Which types of cubic operator raise the lower bound

Example 1: SiC⁺ at 2.40 Å (quartet), in 6-31G

SiC⁺, with its nuclei 2.40 Å apart along z. We keep 7 electrons in 16 localized ROHF/6-31G orbitals of the quartet, and freeze 12 core electrons. Filled in Hartree–Fock: 1 = s(Si), 2 = σ(Si–C). Half filled: 3 = σ′(Si–C), 4 = px(C), 5 = py(C). Empty: 6 = px(Si), 7 = py(Si), 8 = σ*(Si–C). Outer (empty, and beyond the valence shells): 9–12 = s, px, py, pz on Si; 13–16 = s, px, py, pz on C.

H is the Hamiltonian in these orbitals, defined by its integrals rounded to doubles, and E₀ is its lowest quartet energy, in this finite basis and not the continuum. Energies are in millihartree, measured from the Hartree–Fock energy, rounded to −326.23775 hartree. Hartree–Fock means the solution that our iterations reach, which need not be the lowest. Bounds are proved, rounding errors included, and other numbers are only computed. The bounds are rounded outwards, and the windows between them come from the printed numbers, as do percentages. A solve can stop short of its optimum, usually by under 0.1 millihartree, so two solves of the same program can differ slightly.

A lower bound L comes from a semidefinite program that writes H − L as a sum of squares, plus terms that vanish at this electron number and spin. The P, Q and G conditions supply the squares O†O in which O is a sum of terms a_p a_q (P), of terms a†_p a†_q (Q), or of terms a†_p a_q and a constant (G). The T2′ condition supplies (C + u)†(C + u) + (C + v)(C + v)†, whose three-body parts cancel. Here C is a sum of cubic terms a†_p a_q a_r, and u and v are sums of single annihilators. We take the state with S_z = S, and use the terms of T2′ that change S_z by ½. The dual program minimizes the energy over one- and two-electron density matrices that give the vanishing terms a zero mean and no allowed square a negative one. No real state need have these relaxed density matrices. A square's mean is a quadratic form in its coefficients, so each condition says that this form's matrix has no negative eigenvalue. To write it, we normal-order the terms with respect to Hartree–Fock, and count distinct products of spin-orbital operators as orthonormal.

An upper bound comes from a trial state, for which we try two or more choices of orbitals and starting point, suggested by a rough solve with T2′, and keep the most promising. Apart from the bound, we compute the state's second-order perturbation correction, from a random sample of its terms if there are too many to sum.

A selected-CI trial state of about 93,000 determinants in localized orbitals gives E₀ ≤ −123.1, and second-order perturbation theory would lower its energy by less than 0.01. P, Q and G give E₀ ≥ −145.9, so the window between the bounds is 22.8 wide.

The whole T2′ matrix has rows for 16³ = 4096 index triples pqr. It gives E₀ ≥ −125.1, a window of 2.0. We now build it up by type, with u and v ranging over all orbitals. We sort the orbitals into classes: n = 1 (filled, on one atom); f = 2 (other filled); h = 3–5 (half filled); e = 6–8 (empty valence); o = 9–16 (outer). A pattern such as o†no stands for the terms a†_p a_q a_r with p in o, one of q and r in n and the other in o, and ∗ is any orbital. Each round tries adding each of several patterns, and keeps the one that gains most per new triple. We stop after 11 rounds, or sooner if we have 94% of the whole matrix's gain or fewer than three candidates.

Before trying a change, we find the lowest and the fifth-lowest eigenvalue of the enlarged T2′ matrix at the present relaxed density matrices, in thousandths. A negative eigenvalue is a violation, and any above −0.05 is shown as 0.

We consider the patterns with at most one ∗. A round's candidates are all those that would add something, counting as one any that would add the same triples. If that makes 20 or more, we cut them down to those that would add at least 10% to our triples. If there are more than twelve candidates, we make a quick estimate of the lowest eigenvalue with each, and try the seven with the lowest ratio of that to (new triples)^0.6, and four others at random.

Round 1. We try 11 of the 115 candidates.
pattern | new triples | lowest eigenvalue | fifth
n†e∗ | 87 | −0.4 | 0
f†h∗ | 87 | −3.1 | 0
h†nf | 6 | 0 | 0
h†n∗ | 93 | −4.6 | 0
h†h∗ | 261 | −1.4 | 0
e†e∗ | 261 | −3.2 | 0
o†fo | 128 | 0 | 0
o†oo | 512 | 0 | 0
∗†nf | 32 | 0 | 0
∗†ne | 96 | −1.0 | 0
∗†he | 288 | −1.7 | 0
Gains (here and below, from the unrounded bounds), largest first: e†e∗ 0.08, f†h∗ 0.04, h†n∗ 0.02, h†h∗ 0.01, ∗†he 0.01, n†e∗ 0.00, h†nf 0.00, o†fo 0.00, o†oo 0.00, ∗†nf 0.00, ∗†ne 0.00.
We add f†h∗, which makes 87 triples and gives E₀ ≥ −145.9, a window of 22.8.

Round 2, with f†h∗. We try 11 of the 89 candidates.
pattern | new triples | lowest eigenvalue | fifth
n†ee | 9 | 0 | 0
n†e∗ | 87 | −4.9 | 0
f†eo | 48 | −0.5 | 0
f†e∗ | 69 | −4.1 | −0.6
h†fh | 18 | −2.6 | 0
e†fh | 18 | −0.2 | 0
e†fe | 18 | −2.0 | 0
e†oo | 192 | 0 | 0
∗†nf | 32 | −3.3 | 0
∗†fh | 90 | −5.0 | 0
∗†fe | 96 | −5.1 | −0.6
Gains, largest first: ∗†fe 0.21, ∗†fh 0.20, n†e∗ 0.12, f†e∗ 0.10, h†fh 0.09, e†fe 0.06, ∗†nf 0.06, f†eo 0.02, e†fh 0.01, n†ee 0.00, e†oo 0.00.
We add h†fh, which makes 105 triples and gives E₀ ≥ −145.8, a window of 22.7.

Round 3, with f†h∗ and h†fh. We try 11 of the 85 candidates.
pattern | new triples | lowest eigenvalue | fifth
n†n∗ | 31 | −2.5 | 0
n†fo | 16 | 0 | 0
n†e∗ | 87 | −6.3 | −0.3
f†n∗ | 25 | −2.9 | 0
f†f∗ | 25 | −2.5 | 0
f†e∗ | 69 | −5.3 | −2.1
h†no | 48 | 0 | 0
∗†nf | 32 | −4.1 | 0
∗†nh | 90 | −2.4 | 0
∗†fe | 96 | −6.1 | −1.5
∗†oo | 1024 | −0.8 | 0
Gains, largest first: ∗†fe 0.37, f†e∗ 0.22, n†e∗ 0.19, ∗†nf 0.11, f†n∗ 0.09, ∗†nh 0.07, f†f∗ 0.05, ∗†oo 0.04, n†n∗ 0.00, n†fo 0.00, h†no 0.00.
We add ∗†fe, which makes 201 triples and gives E₀ ≥ −145.4, a window of 22.3.

Round 4, with f†h∗, h†fh and ∗†fe. We try 11 of the 67 candidates.
pattern | new triples | lowest eigenvalue | fifth
n†n∗ | 31 | −5.9 | −1.0
n†h∗ | 87 | −5.5 | −1.8
n†e∗ | 81 | −8.4 | −1.0
f†n∗ | 25 | −4.4 | −1.2
h†n∗ | 93 | −7.2 | −1.3
h†he | 54 | −4.5 | −2.6
h†oo | 192 | −0.5 | 0
e†e∗ | 243 | −7.4 | −3.1
e†oo | 192 | −0.2 | 0
∗†nf | 32 | −5.7 | −0.5
∗†nh | 90 | −3.6 | −0.9
Gains, largest first: e†e∗ 0.82, h†he 0.52, n†e∗ 0.48, h†n∗ 0.36, n†n∗ 0.35, n†h∗ 0.32, ∗†nf 0.32, f†n∗ 0.28, ∗†nh 0.27, h†oo 0.03, e†oo 0.01.
We add n†n∗, which makes 232 triples and gives E₀ ≥ −145.1, a window of 22.0.

Round 5, with f†h∗, h†fh, ∗†fe and n†n∗. We try 11 of the 65 candidates.
pattern | new triples | lowest eigenvalue | fifth
n†h∗ | 81 | −9.4 | −5.8
f†n∗ | 25 | −4.7 | −1.3
f†o∗ | 144 | −1.2 | −0.7
h†he | 54 | −8.2 | −3.0
e†hh | 27 | −4.6 | −1.0
e†he | 54 | −6.1 | −1.7
o†ho | 384 | −2.0 | −0.6
o†h∗ | 696 | −2.7 | −1.9
∗†nf | 30 | −4.5 | −0.8
∗†hh | 135 | −10.9 | −3.4
∗†eo | 768 | −2.0 | −0.9
Gains, largest first: o†h∗ 1.4, ∗†hh 1.0, h†he 0.82, n†h∗ 0.57, e†he 0.46, ∗†eo 0.40, f†n∗ 0.39, o†ho 0.35, ∗†nf 0.33, f†o∗ 0.26, e†hh 0.25.
We add f†n∗, which makes 257 triples and gives E₀ ≥ −144.7, a window of 21.6.

Round 6, with f†h∗, h†fh, ∗†fe, n†n∗ and f†n∗. We try 11 of the 64 candidates.
pattern | new triples | lowest eigenvalue | fifth
n†ho | 48 | −0.2 | 0
n†e∗ | 75 | −14.2 | −0.6
f†e∗ | 57 | −6.7 | −0.7
h†no | 48 | −0.4 | −0.1
h†hh | 27 | −4.0 | −0.6
h†he | 54 | −7.3 | −4.1
h†e∗ | 243 | −12.1 | −7.4
e†hh | 27 | −4.5 | −0.7
e†he | 54 | −6.1 | −2.7
∗†ne | 84 | −4.8 | −1.6
∗†hh | 135 | −10.3 | −2.7
Gains, largest first: h†e∗ 2.1, ∗†hh 1.2, n†e∗ 1.0, h†he 0.91, f†e∗ 0.68, e†he 0.60, ∗†ne 0.51, h†hh 0.35, e†hh 0.30, h†no 0.05, n†ho 0.02.
We add h†he, which makes 311 triples and gives E₀ ≥ −143.8, a window of 20.7.

Round 7, with f†h∗, h†fh, ∗†fe, n†n∗, f†n∗ and h†he. We try 11 of the 58 candidates.
pattern | new triples | lowest eigenvalue | fifth
n†e∗ | 75 | −13.9 | −1.0
f†e∗ | 57 | −7.1 | −0.8
h†n∗ | 93 | −6.0 | −3.7
h†h∗ | 189 | −5.6 | −2.5
e†he | 54 | −4.9 | −2.7
e†h∗ | 261 | −13.5 | −6.0
o†he | 144 | −1.2 | −0.6
∗†fh | 72 | −4.2 | −2.3
∗†hh | 135 | −10.4 | −3.3
∗†he | 216 | −5.8 | −4.0
∗†ee | 144 | −7.4 | −5.3
Gains, largest first: e†h∗ 2.3, ∗†ee 1.6, ∗†hh 1.3, ∗†he 1.3, n†e∗ 1.1, h†n∗ 1.0, ∗†fh 0.88, h†h∗ 0.79, f†e∗ 0.77, e†he 0.69, o†he 0.25.
We add n†e∗, which makes 386 triples and gives E₀ ≥ −142.7, a window of 19.6.

Round 8, with f†h∗, h†fh, ∗†fe, n†n∗, f†n∗, h†he and n†e∗. We try 11 of the 56 candidates.
pattern | new triples | lowest eigenvalue | fifth
f†e∗ | 57 | −4.4 | −0.8
h†n∗ | 93 | −5.9 | −3.2
h†ho | 144 | −1.0 | −0.6
h†o∗ | 576 | −3.8 | −2.2
e†no | 48 | −0.9 | −0.2
e†he | 54 | −4.5 | −2.6
e†h∗ | 261 | −12.3 | −5.9
o†h∗ | 696 | −3.0 | −2.2
∗†nh | 84 | −5.5 | −1.6
∗†ne | 84 | −4.8 | −2.1
∗†hh | 135 | −10.0 | −3.2
Gains, largest first: e†h∗ 2.6, o†h∗ 2.0, ∗†hh 1.5, h†o∗ 1.3, h†n∗ 1.2, ∗†nh 0.93, ∗†ne 0.87, e†he 0.76, f†e∗ 0.63, h†ho 0.29, e†no 0.17.
We add e†he, which makes 440 triples and gives E₀ ≥ −141.9, a window of 18.8.

Round 9, with f†h∗, h†fh, ∗†fe, n†n∗, f†n∗, h†he, n†e∗ and e†he. We try 11 of the 54 candidates.
pattern | new triples | lowest eigenvalue | fifth
f†e∗ | 57 | −4.4 | −0.8
h†n∗ | 93 | −5.9 | −3.8
h†ho | 144 | −1.2 | −0.5
h†e∗ | 189 | −9.5 | −3.0
e†f∗ | 75 | −4.3 | −2.2
e†h∗ | 207 | −10.2 | −4.4
o†fo | 128 | −1.2 | −0.6
∗†ne | 84 | −4.8 | −2.6
∗†hh | 135 | −9.5 | −3.5
∗†ee | 135 | −8.3 | −3.6
∗†oo | 1024 | −2.5 | −1.0
Gains, largest first: ∗†ee 1.9, e†h∗ 1.8, ∗†hh 1.6, h†e∗ 1.5, h†n∗ 1.2, ∗†oo 1.1, e†f∗ 0.99, ∗†ne 0.86, f†e∗ 0.78, o†fo 0.53, h†ho 0.34.
We add ∗†ee, which makes 575 triples and gives E₀ ≥ −140.1, a window of 17.0.

Round 10, with f†h∗, h†fh, ∗†fe, n†n∗, f†n∗, h†he, n†e∗, e†he and ∗†ee. We try 11 of the 41 candidates.
pattern | new triples | lowest eigenvalue | fifth
n†h∗ | 63 | −2.9 | −1.0
n†oo | 64 | −2.1 | −0.1
h†n∗ | 93 | −4.1 | −2.3
e†n∗ | 93 | −3.5 | −2.4
e†f∗ | 75 | −2.9 | −1.5
e†h∗ | 207 | −5.2 | −2.6
o†no | 128 | −3.1 | −0.3
o†oo | 512 | −0.8 | −0.5
∗†nh | 84 | −4.0 | −1.2
∗†hh | 135 | −4.5 | −2.9
∗†eo | 720 | −4.2 | −2.4
Gains, largest first: ∗†eo 2.4, e†h∗ 1.6, ∗†hh 1.5, h†n∗ 1.1, e†n∗ 1.1, ∗†nh 0.93, e†f∗ 0.87, o†no 0.69, n†h∗ 0.63, o†oo 0.37, n†oo 0.27.
We add h†n∗, which makes 668 triples and gives E₀ ≥ −139.0, a window of 15.9.

Round 11, with f†h∗, h†fh, ∗†fe, n†n∗, f†n∗, h†he, n†e∗, e†he, ∗†ee and h†n∗. We try 11 of the 34 candidates.
pattern | new triples | lowest eigenvalue | fifth
n†o∗ | 128 | −3.4 | −0.3
h†h∗ | 171 | −1.8 | −1.2
h†oo | 192 | −0.8 | −0.3
h†o∗ | 528 | −4.0 | −2.2
e†n∗ | 93 | −3.5 | −2.8
e†f∗ | 75 | −2.7 | −1.2
e†h∗ | 207 | −4.3 | −2.2
e†e∗ | 162 | −2.6 | −1.5
o†n∗ | 248 | −2.5 | −1.0
∗†fh | 72 | −2.4 | −1.1
∗†hh | 135 | −3.7 | −2.6
Gains, largest first: h†o∗ 1.9, e†h∗ 1.6, o†n∗ 1.4, ∗†hh 1.4, e†n∗ 1.1, ∗†fh 1.0, e†f∗ 0.87, e†e∗ 0.80, h†h∗ 0.77, n†o∗ 0.69, h†oo 0.37.
We add ∗†fh, which makes 740 triples and gives E₀ ≥ −138.0, a window of 14.9.

So 18% of the triples gain 7.9 of the possible 20.8, or 38%.

Example 2: SiC⁺ at 1.71 Å (quartet), in 6-31G

The definitions and methods carry over from above, with every symbol now referring to this example.

SiC⁺, with its nuclei 1.71 Å apart along z. We keep 7 electrons in 16 localized ROHF/6-31G orbitals of the quartet, and freeze 12 core electrons. Filled in Hartree–Fock: 1 = s(Si), 2 = σ(Si–C). Half filled: 3 = πx(Si–C), 4 = πy(Si–C), 5 = sp(C). Empty: 6 = πx*(Si–C), 7 = πy*(Si–C), 8 = σ*(Si–C). Outer (empty, and beyond the valence shells): 9–12 = s, px, py, pz on Si; 13–16 = s, px, py, pz on C.

Energies are in millihartree, measured from the Hartree–Fock energy, rounded to −326.28261 hartree.

A selected-CI trial state of about 82,000 determinants in natural orbitals gives E₀ ≤ −93.7, and second-order perturbation theory would lower its energy by less than 0.01. P, Q and G give E₀ ≥ −112.2, so the window between the bounds is 18.5 wide.

The whole T2′ matrix has rows for 16³ = 4096 index triples pqr. It gives E₀ ≥ −94.6, a window of 0.9. We now build it up by type, with u and v ranging over all orbitals. We sort the orbitals into classes: f = 1, 2 (filled); h = 3–5 (half filled); e = 6–16 (empty). A pattern such as e†fe stands for the terms a†_p a_q a_r with p in e, one of q and r in f and the other in e, and ∗ is any orbital.

We consider the patterns with at most one ∗.

Round 1. We try 11 of the 33 candidates.
pattern | new triples | lowest eigenvalue | fifth
f†ff | 8 | 0 | 0
f†f∗ | 120 | −0.7 | 0
f†h∗ | 174 | −5.4 | 0
f†e∗ | 462 | −6.6 | 0
h†he | 198 | 0 | 0
h†h∗ | 261 | −1.8 | 0
h†e∗ | 693 | −2.3 | 0
e†fe | 484 | −0.1 | 0
e†f∗ | 660 | −3.7 | −0.2
∗†fh | 192 | −0.4 | 0
∗†he | 1056 | −5.4 | −0.8
Gains (here and below, from the unrounded bounds), largest first: ∗†he 0.71, e†f∗ 0.62, f†e∗ 0.51, f†h∗ 0.24, h†h∗ 0.06, h†e∗ 0.05, f†ff 0.00, f†f∗ 0.00, h†he 0.00, e†fe 0.00, ∗†fh 0.00.
We add f†h∗, which makes 174 triples and gives E₀ ≥ −112.0, a window of 18.3.

Round 2, with f†h∗. We try 11 of the 27 candidates.
pattern | new triples | lowest eigenvalue | fifth
f†f∗ | 96 | −2.8 | −0.6
f†ee | 242 | −6.8 | −0.1
f†e∗ | 330 | −8.2 | −1.8
h†fh | 36 | −1.7 | 0
h†h∗ | 261 | −7.7 | −2.5
h†e∗ | 693 | −9.3 | −3.3
e†fe | 484 | −3.6 | −1.6
e†f∗ | 660 | −5.1 | −3.2
e†h∗ | 957 | −6.1 | −4.0
e†e∗ | 2541 | −6.9 | −4.8
∗†fh | 168 | −5.6 | −3.5
Gains, largest first: e†e∗ 4.0, e†h∗ 2.6, e†f∗ 2.2, h†e∗ 1.8, f†e∗ 1.1, e†fe 0.85, h†h∗ 0.80, f†ee 0.61, ∗†fh 0.59, f†f∗ 0.24, h†fh 0.02.
We add ∗†fh, which makes 342 triples and gives E₀ ≥ −111.4, a window of 17.7.

Round 3, with f†h∗ and ∗†fh. We try 11 of the 23 candidates.
pattern | new triples | lowest eigenvalue | fifth
f†fe | 88 | −4.1 | −2.4
f†f∗ | 96 | −8.1 | −2.7
f†ee | 242 | −8.1 | −1.6
f†e∗ | 330 | −9.8 | −4.3
h†f∗ | 144 | −4.3 | −1.5
h†he | 198 | −4.3 | −1.5
e†ff | 44 | −4.0 | −0.9
e†hh | 99 | −2.5 | −0.6
e†h∗ | 825 | −5.2 | −3.3
∗†ff | 64 | −8.3 | −2.1
∗†hh | 126 | −3.2 | −1.3
Gains, largest first: e†h∗ 3.6, ∗†ff 2.3, f†e∗ 2.2, f†f∗ 1.4, f†ee 1.2, e†ff 1.0, f†fe 0.89, ∗†hh 0.83, h†f∗ 0.72, h†he 0.67, e†hh 0.56.
We add ∗†ff, which makes 406 triples and gives E₀ ≥ −109.1, a window of 15.4.

Round 4, with f†h∗, ∗†fh and ∗†ff. We try 11 of the 19 candidates.
pattern | new triples | lowest eigenvalue | fifth
f†fe | 88 | −3.4 | −2.8
f†ee | 242 | −11.2 | −1.8
f†e∗ | 330 | −12.0 | −3.9
h†fe | 132 | −3.8 | −1.6
h†hh | 27 | −1.6 | −0.4
h†e∗ | 693 | −11.6 | −5.4
e†fe | 484 | −4.0 | −2.1
e†hh | 99 | −4.6 | −1.2
e†he | 726 | −4.5 | −2.4
e†e∗ | 2541 | −7.2 | −4.6
∗†hh | 126 | −5.5 | −1.5
Gains, largest first: e†e∗ 6.3, h†e∗ 4.6, ∗†hh 2.9, f†e∗ 2.9, e†he 2.7, e†hh 2.1, f†ee 2.0, e†fe 1.9, f†fe 1.1, h†fe 1.0, h†hh 0.40.
We add ∗†hh, which makes 532 triples and gives E₀ ≥ −106.2, a window of 12.5.

Round 5, with f†h∗, ∗†fh, ∗†ff and ∗†hh. We try 11 of the 14 candidates.
pattern | new triples | lowest eigenvalue | fifth
f†fe | 88 | −3.8 | −2.7
f†ee | 242 | −11.1 | −1.6
f†e∗ | 330 | −11.6 | −4.4
h†fe | 132 | −2.6 | −0.9
h†he | 198 | −3.3 | −1.6
h†e∗ | 693 | −10.6 | −4.5
e†fe | 484 | −4.7 | −2.0
e†he | 726 | −4.4 | −2.4
e†ee | 1331 | −2.4 | −1.2
e†e∗ | 2541 | −7.3 | −4.2
∗†ee | 1936 | −11.9 | −6.4
Gains, largest first: e†e∗ 7.0, ∗†ee 5.0, h†e∗ 4.1, e†he 3.5, f†e∗ 3.1, e†fe 2.4, f†ee 1.9, f†fe 1.4, e†ee 1.4, h†he 1.3, h†fe 1.0.
We add f†fe, which makes 620 triples and gives E₀ ≥ −104.9, a window of 11.2.

Round 6, with f†h∗, ∗†fh, ∗†ff, ∗†hh and f†fe.
pattern | new triples | lowest eigenvalue | fifth
f†ee | 242 | −8.9 | −1.4
h†fe | 132 | −1.8 | −0.7
h†he | 198 | −2.3 | −1.2
h†ee | 363 | −2.8 | −1.4
h†e∗ | 693 | −8.1 | −3.8
e†fe | 484 | −2.4 | −1.5
e†he | 726 | −3.7 | −2.0
e†ee | 1331 | −3.5 | −1.3
e†e∗ | 2541 | −5.3 | −3.6
∗†fe | 616 | −4.2 | −2.3
∗†he | 924 | −4.9 | −3.1
∗†ee | 1936 | −10.1 | −6.2
Gains, largest first: e†e∗ 7.0, ∗†ee 5.2, ∗†he 4.8, h†e∗ 3.6, ∗†fe 3.5, e†he 3.3, e†fe 2.1, f†ee 1.7, e†ee 1.6, h†he 1.0, h†ee 0.95, h†fe 0.92.
We add f†ee, which makes 862 triples and gives E₀ ≥ −103.2, a window of 9.5.

Round 7, with f†h∗, ∗†fh, ∗†ff, ∗†hh, f†fe and f†ee.
pattern | new triples | lowest eigenvalue | fifth
h†fe | 132 | −1.5 | −0.6
h†he | 198 | −2.4 | −0.9
h†ee | 363 | −3.8 | −1.7
h†e∗ | 693 | −8.6 | −3.0
e†fe | 484 | −2.1 | −1.4
e†he | 726 | −3.3 | −1.9
e†ee | 1331 | −3.0 | −1.1
e†e∗ | 2541 | −4.3 | −3.4
∗†fe | 616 | −3.6 | −1.7
∗†he | 924 | −4.8 | −3.0
∗†ee | 1694 | −5.2 | −2.8
Gains, largest first: e†e∗ 6.4, ∗†he 4.6, h†e∗ 4.0, ∗†ee 3.5, ∗†fe 3.3, e†he 3.2, e†fe 2.2, h†ee 1.6, e†ee 1.5, h†he 1.1, h†fe 1.0.
We add h†fe, which makes 994 triples and gives E₀ ≥ −102.1, a window of 8.4.

Round 8, with f†h∗, ∗†fh, ∗†ff, ∗†hh, f†fe, f†ee and h†fe.
pattern | new triples | lowest eigenvalue | fifth
h†he | 198 | −3.3 | −1.1
h†ee | 363 | −3.5 | −1.0
h†e∗ | 561 | −7.2 | −2.6
e†fe | 484 | −2.3 | −1.3
e†he | 726 | −2.5 | −1.8
e†ee | 1331 | −3.1 | −1.2
e†e∗ | 2541 | −4.5 | −3.3
∗†he | 924 | −4.8 | −3.2
∗†ee | 1694 | −4.8 | −3.1
Gains, largest first: e†e∗ 6.2, ∗†he 4.3, ∗†ee 3.6, e†he 3.1, h†e∗ 3.0, e†fe 2.3, e†ee 1.7, h†ee 1.5, h†he 1.2.
We add h†he, which makes 1192 triples and gives E₀ ≥ −101.0, a window of 7.3.

Round 9, with f†h∗, ∗†fh, ∗†ff, ∗†hh, f†fe, f†ee, h†fe and h†he.
pattern | new triples | lowest eigenvalue | fifth
h†ee | 363 | −3.7 | −1.2
e†fe | 484 | −3.1 | −1.3
e†he | 726 | −2.3 | −2.0
e†ee | 1331 | −2.2 | −1.1
e†e∗ | 2541 | −4.6 | −3.0
∗†ee | 1694 | −4.7 | −2.5
Gains, largest first: e†e∗ 5.7, ∗†ee 3.6, e†he 3.1, e†fe 2.6, h†ee 1.8, e†ee 1.5.
We add e†fe, which makes 1676 triples and gives E₀ ≥ −98.3, a window of 4.6.

Round 10, with f†h∗, ∗†fh, ∗†ff, ∗†hh, f†fe, f†ee, h†fe, h†he and e†fe.
pattern | new triples | lowest eigenvalue | fifth
h†ee | 363 | −1.9 | −0.4
e†he | 726 | −1.5 | −1.3
e†ee | 1331 | −1.4 | −0.7
e†e∗ | 2057 | −2.6 | −1.6
∗†ee | 1694 | −2.5 | −1.6
Gains, largest first: e†e∗ 3.1, e†he 2.4, ∗†ee 2.2, e†ee 1.1, h†ee 1.0.
We add e†he, which makes 2402 triples and gives E₀ ≥ −95.9, a window of 2.2.

Round 11, with f†h∗, ∗†fh, ∗†ff, ∗†hh, f†fe, f†ee, h†fe, h†he, e†fe and e†he.
pattern | new triples | lowest eigenvalue | fifth
h†ee | 363 | −1.2 | −0.3
e†ee | 1331 | −1.1 | −0.3
∗†ee | 1694 | −1.5 | −1.2
Gains, largest first: ∗†ee 1.3, h†ee 0.66, e†ee 0.65.
We add h†ee, which makes 2765 triples and gives E₀ ≥ −95.2, a window of 1.5.

So 68% of the triples gain 17.0 of the possible 17.6, or 97%.